Three strictly correlated electrons in a dot of 16 squares

In the continuous plane, the density ρ is constant on unit squares, listed with their lowest corners: A (1,0) 0.7, B (1,1) 0.2, C (2,1) 0.15, D (0,2) 0.05, E (1,2) 0.1, F (2,2) 0.15, G (3,2) 0.2, H (0,3) 0.05, J (1,3) 0.1, K (2,3) 0.2, L (3,3) 0.65, M (1,4) 0.05, P (2,4) 0.1, Q (3,4) 0.2, R (1,5) 0.05, Y (1,6) 0.05. Pairs at distance d repel with w = 1/d. V is the least mean repulsion of any plan, a joint distribution of the 3 positions with density ρ.

Bounds on V are rounded outwards (lower ones down, upper ones up). Gaps come from the printed numbers.

With ∫rρ = (7.1, 7.8) and ∫r²ρ = 47.00, the mean d² of a pair is at most (47.00 − 111.25/3) ≈ 9.92, which would need a fixed centre of mass. As w is falling and convex in d², V ≥ 0.952.

A plan on cell centres becomes a continuous one, with the same distances, when all particles slide together across their cells. This one gives V ≤ 1.205:
probability | cells | d² | repulsion, rounded
0.05 | ACL | 2, 13, 5 | 0.7071 + 0.2774 + 0.4472 = 1.4317
0.1 | AEL | 4, 13, 5 | 0.5000 + 0.2774 + 0.4472 = 1.2246
0.1 | AFL | 5, 13, 2 | 0.4472 + 0.2774 + 0.7071 = 1.4317
0.05 | AFQ | 5, 20, 5 | 0.4472 + 0.2236 + 0.4472 = 1.1180
0.1 | AGK | 8, 10, 2 | 0.3536 + 0.3162 + 0.7071 = 1.3769
0.05 | AGP | 8, 17, 5 | 0.3536 + 0.2425 + 0.4472 = 1.0433
0.1 | AJL | 9, 13, 4 | 0.3333 + 0.2774 + 0.5000 = 1.1107
0.1 | AKQ | 10, 20, 2 | 0.3162 + 0.2236 + 0.7071 = 1.2469
0.05 | ALM | 13, 16, 5 | 0.2774 + 0.2500 + 0.4472 = 0.9746
0.05 | BGQ | 5, 13, 4 | 0.4472 + 0.2774 + 0.5000 = 1.2246
0.05 | BLP | 8, 10, 2 | 0.3536 + 0.3162 + 0.7071 = 1.3769
0.05 | BLR | 8, 16, 8 | 0.3536 + 0.2500 + 0.3536 = 0.9572
0.05 | BLY | 8, 25, 13 | 0.3536 + 0.2000 + 0.2774 = 0.8310
0.05 | CDL | 5, 5, 10 | 0.4472 + 0.4472 + 0.3162 = 1.2106
0.05 | CHL | 8, 5, 9 | 0.3536 + 0.4472 + 0.3333 = 1.1341

For a lower bound, take any plan and round each coordinate up or down at random, independently and without bias, to a mesh of spacing h. That adds a variance of h²/6 on average, so if w″ ≤ κ the repulsion rises by at most κh²/6 for each pair and axis, or κh² in all. Lowering 1/d to (3c² − d²)/(2c³) for d < c makes κ = 2/c³. Whatever the plan, each cell's weight goes equally to its corners, giving node occupations m. So for any potential u on the nodes, the rounded plan costs at least the mesh bound, Σmu + min(repulsion − Σu), minimized over all their configurations. For h = 1 and c = 2.6, with an optimal u rounded:
y = 0, x = 1, 2: m = 0.175, 0.175; u = 0.226, 0.268
y = 1, x = 1, 2, 3: m = 0.225, 0.2625, 0.0375; u = 0.356, 0.44, 0.383
y = 2, x = 0, 1, 2, 3, 4: m = 0.0125, 0.0875, 0.15, 0.125, 0.05; u = 0.244, 0.439, 0.543, 0.513, 0.359
y = 3, x = 0, 1, 2, 3, 4: m = 0.025, 0.075, 0.1375, 0.3, 0.2125; u = 0.237, 0.392, 0.528, 0.523, 0.401
y = 4, x = 0, 1, 2, 3, 4: m = 0.0125, 0.05, 0.1125, 0.2875, 0.2125; u = 0.168, 0.285, 0.411, 0.44, 0.336
y = 5, x = 1, 2, 3, 4: m = 0.025, 0.05, 0.075, 0.05; u = 0.172, 0.256, 0.262, 0.185
y = 6, x = 1, 2: m = 0.025, 0.025; u = 0.084, 0.124
y = 7, x = 1, 2: m = 0.0125, 0.0125; u = 0, 0.021
Rounded down, Σmu is 1.1633 and the minimum is −0.1405, with particles at (3, 1), (1, 2) and (3, 4).

Finer meshes, with upper bounds from sliding plans across cells of side h (the best of which stands for V in gap/V), give
h | nodes | c | mesh bound | κh², rounded up | V ≥ | V ≤ | gap/V | time
1 | 28 | 2.6 | 1.022 | 0.114 | 0.908 | 1.205 | 27% | 0.02 s
1/2 | 87 | 2.3 | 1.070 | 0.042 | 1.028 | 1.124 | 8.7% | 0.1 s
1/3 | 178 | 2.2 | 1.081 | 0.021 | 1.060 | 1.113 | 4.8% | 0.5 s
1/4 | 301 | 2.1 | 1.089 | 0.014 | 1.075 | 1.109 | 3.1% | 3 s

Averages over the finest plan (uncertified):
one electron in | the others' centre | nearest neighbour
A, around (1.5, 0.5) | (2.8, 3.4) | 2.7
B, around (1.5, 1.5) | (2.8, 4.0) | 2.5
C, around (2.5, 1.5) | (2.0, 3.0) | 2.3
D, around (0.5, 2.5) | (2.9, 2.4) | 2.5
E, around (1.5, 2.5) | (2.6, 1.9) | 2.2
F, around (2.5, 2.5) | (2.5, 2.2) | 2.0
G, around (3.5, 2.5) | (2.0, 2.7) | 2.0
H, around (0.5, 3.5) | (2.8, 2.4) | 2.8
J, around (1.5, 3.5) | (2.8, 2.0) | 2.3
K, around (2.5, 3.5) | (2.5, 2.1) | 1.9
L, around (3.5, 3.5) | (1.7, 2.1) | 2.2
M, around (1.5, 4.5) | (2.6, 2.0) | 2.4
P, around (2.5, 4.5) | (2.5, 2.0) | 2.1
Q, around (3.5, 4.5) | (2.1, 1.7) | 2.0
R, around (1.5, 5.5) | (2.5, 2.2) | 2.9
Y, around (1.5, 6.5) | (2.5, 2.5) | 3.6